Boundary terms in a cluster bound for the Kondo–Heisenberg model on the chain of linked triangles at n = 1

Spin-½ electrons move on an infinite one-dimensional lattice with sites A, B and C in each cell. Each site i also has a localized spin ½, labelled i′. Each cell's bonds, with the far end's cell offset in brackets, are of three types:
  α (in triangles): A–B, B–C, with t = 1, J′ = 2
  β (in triangles): A–C, with t = 1, J′ = 2
  γ (links): C–A(1), with t = 1.5, J′ = 4.5
Coordination numbers are 3 for A and C, and 2 for B.

  H = Σ_bonds [−t T_ij + J′ S_i′·S_j′] + Σ_sites J_K S_i·S_i′,

with T_ij = Σ_σ (c†_iσ c_jσ + h.c.), n_i = n_i↑ + n_i↓ and S_i the spin at i. Here J_K = −2. There is n = 1 electron per site, and e is the ground-state energy per site.

Take the cluster A0 B0 C0 A1, with sites numbered 1 to 4 in that order. Sites are named by position, so B1 is site B of cell 1. Which equalities between the means of equivalent operators raise its lower bound on e most, starting from equal weights?

Bounds are rounded outwards (lower ones down, upper ones up). Gaps and percentages come from the printed numbers.

Averaging a ground state over the lattice's symmetries keeps its energy and gives equivalent terms equal means. The equivalent sites are A ~ C. So if a cluster operator h has the same total coefficient, for each type of term, as one cell of H − μ Σ n_i, then 3e − 3μ = ⟨h⟩, which is at least the lowest level λ of h over all sectors of particle number and Sᶻ. Each bound has its own best μ, and a cluster's means refer to a mixture of the lowest states of h with the right density. The cluster has the bonds α 12 23, β 13, γ 34. Equal weights give
  h = −(T_12 + T_13 + T_23) − 1.5 T_34 − (4/3)(S_1·S_1′ + S_3·S_3′ + S_4·S_4′) − 2 S_2·S_2′ + 2(S_1′·S_2′ + S_1′·S_3′ + S_2′·S_3′) + 4.5 S_3′·S_4′ − μ[(2/3)(n_1 + n_3 + n_4) + n_2],
and e ≥ −3.6194 at μ ≈ 0.84. The largest sector has 346 states. Some of the means that should agree are (uncertified)
  S_1·S_1′ 0.082, S_3·S_3′ 0.044, S_4·S_4′ 0.044;
  T_12 1.704, T_23 0.673;
  S_1′·S_2′ −0.719, S_2′·S_3′ −0.002;
  n_1 0.788, n_3 0.936, n_4 1.277.

Upper bounds come from trial states. Uncorrelated sites, filled at random so as to minimize just the on-site terms, have energy −0.5. A Fermi sea among frozen local spins (hardly any net spin) gives e ≤ −2.3060. Matrix-product states of bond dimension 16, 40 and 100 give e ≤ −2.9272, −2.9720 and −2.9818. A gap is the distance from a lower bound to −2.9818, relative to the energy −0.5 + 2.9818 = 2.4818 gained over the uncorrelated sites.

If operators F and G are equivalent in the lattice, a multiple of F − G may be added to h, and the best one forces ⟨F⟩ = ⟨G⟩. We write d_i = n_i↑ n_i↓, X_ij = Σ_σ (c†_iσ c_jσ + h.c.) n_i,−σ and Y_ij = Σ_σ (c†_iσ c_jσ + h.c.)(n_i,−σ − n_j,−σ)². For the five types of operator whose means disagree most, among simple ones on up to three orbitals, imposing just the most violated relation gives
  n_3 T_12 − n_1 T_23, with mean 1.241: e ≥ −3.5157;
  Y_12 − Y_23, with mean 1.148: e ≥ −3.4864;
  T_12 − T_23, with mean 1.031: e ≥ −3.4833;
  n_2 S_2′·S_3′ − n_2 S_1′·S_2′, with mean 0.719: e ≥ −3.4086;
  S_2′·S_3′ − S_1′·S_2′, with mean 0.717: e ≥ −3.3539.
Each step below makes such trials and keeps the best, reoptimizing all coefficients. An arrow is a translation, and ~ another symmetry.
step | F | G | their sites | ⟨F⟩, ⟨G⟩ before | both after | lower bound | its rise as a share of the starting gap
1 | S_2′·S_3′ | S_1′·S_2′ | B0 C0 ~ A0 B0 | −0.002, −0.719 | −0.270 | −3.3539 | 42%
2 | Y_12 | Y_23 | A0 B0 ~ B0 C0 | 1.478, 0.387 | 0.819 | −3.2457 | 17%
3 | n_4 | n_1 | A1 → A0 | 1.395, 0.829 | 1.136 | −3.2146 | 4.9%
4 | X_12 | X_32 | A0 B0 ~ C0 B0 | 0.702, 0.533 | 0.588 | −3.2047 | 1.6%
5 | S_1·S_1′ | S_3·S_3′ | A0 ~ C0 | 0.123, 0.044 | 0.063 | −3.1844 | 3.2%
6 | n_2 d_1 | n_2 d_3 | B0 A0 ~ B0 C0 | 0.208, 0.131 | 0.166 | −3.1791 | 0.8%
7 | T_12 | T_23 | A0 B0 ~ B0 C0 | 1.159, 1.054 | 1.164 | −3.1754 | 0.6%
8 | n_3 S_1·S_3′ | n_1 S_1′·S_3 | C0 A0 ~ A0 C0 | 0.050, −0.004 | 0.023 | −3.1720 | 0.5%
9 | n_4 | n_3 | A1 ~ C0 | 1.118, 1.088 | 1.101 | −3.1705 | 0.2%
10 | n_2 S_2′·S_3 | n_2 S_1·S_2′ | B0 C0 ~ B0 A0 | −0.044, −0.087 | −0.050 | −3.1694 | 0.2%
11 | n_2 S_1′·S_2′ | n_2 S_2′·S_3′ | B0 A0 ~ B0 C0 | −0.173, −0.222 | −0.213 | −3.1688 | 0.1%
12 | d_3 | d_4 | C0 ~ A1 | 0.290, 0.275 | 0.290 | −3.1678 | 0.2%

Steps 2, 4, 6, 8, 10, 11 and 12 bring in operators that h did not contain. Rounded to three decimals, the final certificate, at μ = 0.201, adds to h
  1.249(S_2′·S_3′ − S_1′·S_2′) + 0.062(Y_12 − Y_23) + 0.166(n_4 − n_1) + 0.049(X_12 − X_32) + 1.288(S_1·S_1′ − S_3·S_3′) + 0.088(n_2 d_1 − n_2 d_3) + 0.505(T_12 − T_23) + 0.156(n_3 S_1·S_3′ − n_1 S_1′·S_3) + 0.543(n_4 − n_3) + 0.203(n_2 S_2′·S_3 − n_2 S_1·S_2′) + 0.062(n_2 S_1′·S_2′ − n_2 S_2′·S_3′) + 0.397(d_3 − d_4).
With 0, 1, 2, … electrons the lowest levels are about −4.09, −7.15, −9.93, −10.106, −10.107, −10.106, −9.63, −7.51, −5.32. The proved minimum gives e ≥ [−10.1067 + 0.201 × 3]/3 = −3.1679. A separate certificate, not shown, has less rounded coefficients, and its own minimum over all particle numbers gives −3.1678.

Optimizing the weights of H's terms imposes 6 relations and gives −3.1744. Whole families (on any orbitals, primed or not), with P_ij = c†_i↑ c†_i↓ c_j↓ c_j↑ + h.c., S_ij = ½ c†_i σ c_j + h.c. (σ being the Pauli matrices) and R_kij = c†_k↑ c†_k↓ (c_i↓ c_j↑ + c_j↓ c_i↑) + h.c., add to that:
family | more relations | lower bound | share of that gap closed
+ n_k S_i·S_j | 17 | −3.1651 | 4.8%
+ d_k S_i·S_j | 17 | −3.1663 | 4.2%
+ S_i·S_j | 5 | −3.1669 | 3.9%
+ S_k·S_ij | 6 | −3.1695 | 2.5%
+ Y_ij | 1 | −3.1717 | 1.4%
+ X_ij | 4 | −3.1723 | 1.1%
+ n_i d_j | 4 | −3.1725 | 1.0%
+ d_i | 2 | −3.1730 | 0.7%
+ d_k T_ij | 1 | −3.1734 | 0.5%
+ d_i d_j | 1 | −3.1736 | 0.4%
+ n_i n_j | 1 | −3.1741 | 0.2%
+ P_ij | 1 | −3.1741 | 0.2%
+ n_k T_ij | 1 | −3.1743 | 0.1%
+ the families on up to two orbitals together | 19 | −3.1660 | 4.4%
+ the families on up to three orbitals together | 62 | −3.1630 | 5.9%
The first eight families' largest mismatches at the optimized weights are n_1 S_2′·S_3 −0.061 against n_3 S_1·S_2′ −0.192; d_1 S_2′·S_3 −0.018 against d_3 S_1·S_2′ −0.052; S_2′·S_3 −0.054 against S_1·S_2′ −0.173; S_2′·S_12 0.076 against S_2′·S_23 −0.003; Y_12 0.892 against Y_23 0.815; X_23 0.464 against X_21 0.392; n_1 d_3 0.314 against n_3 d_1 0.272; d_3 0.298 against d_1 0.262.
The family R_kij, with one relation, gains next to nothing alone and has no row. The last row took 4 s from a warm start, and the twelve chosen relations reach 99% of its gain over their starting point.

The gap 0.1812 of the best bound splits among the terms of H by the difference of their uncertified means:
term | coefficient per site | mean in the bound | in the best trial state | part of the gap
S_i·S_i′ on A and C | −4/3 | 0.0602 | 0.0641 | −0.005
S_i·S_i′ on B | −2/3 | 0.0971 | 0.1272 | −0.020
T_ij on α bonds | −2/3 | 1.1597 | 0.9880 | 0.114
S_i′·S_j′ on α bonds | 4/3 | −0.2670 | −0.2292 | 0.050
T_ij on β bonds | −1/3 | 0.5221 | 0.4662 | 0.019
S_i′·S_j′ on β bonds | 2/3 | −0.0319 | −0.0111 | 0.014
T_ij on γ bonds | −0.5 | 1.4708 | 1.4267 | 0.022
S_i′·S_j′ on γ bonds | 1.5 | −0.6388 | −0.6475 | −0.013

Result: −3.1630 ≤ e ≤ −2.9818, a gap of 7.3%. The lower bound comes from adding the families on up to three orbitals together, by a separate certificate that is not shown. The best mean-field energy found, −2.3060, is too high by 0.6758 to 0.8570.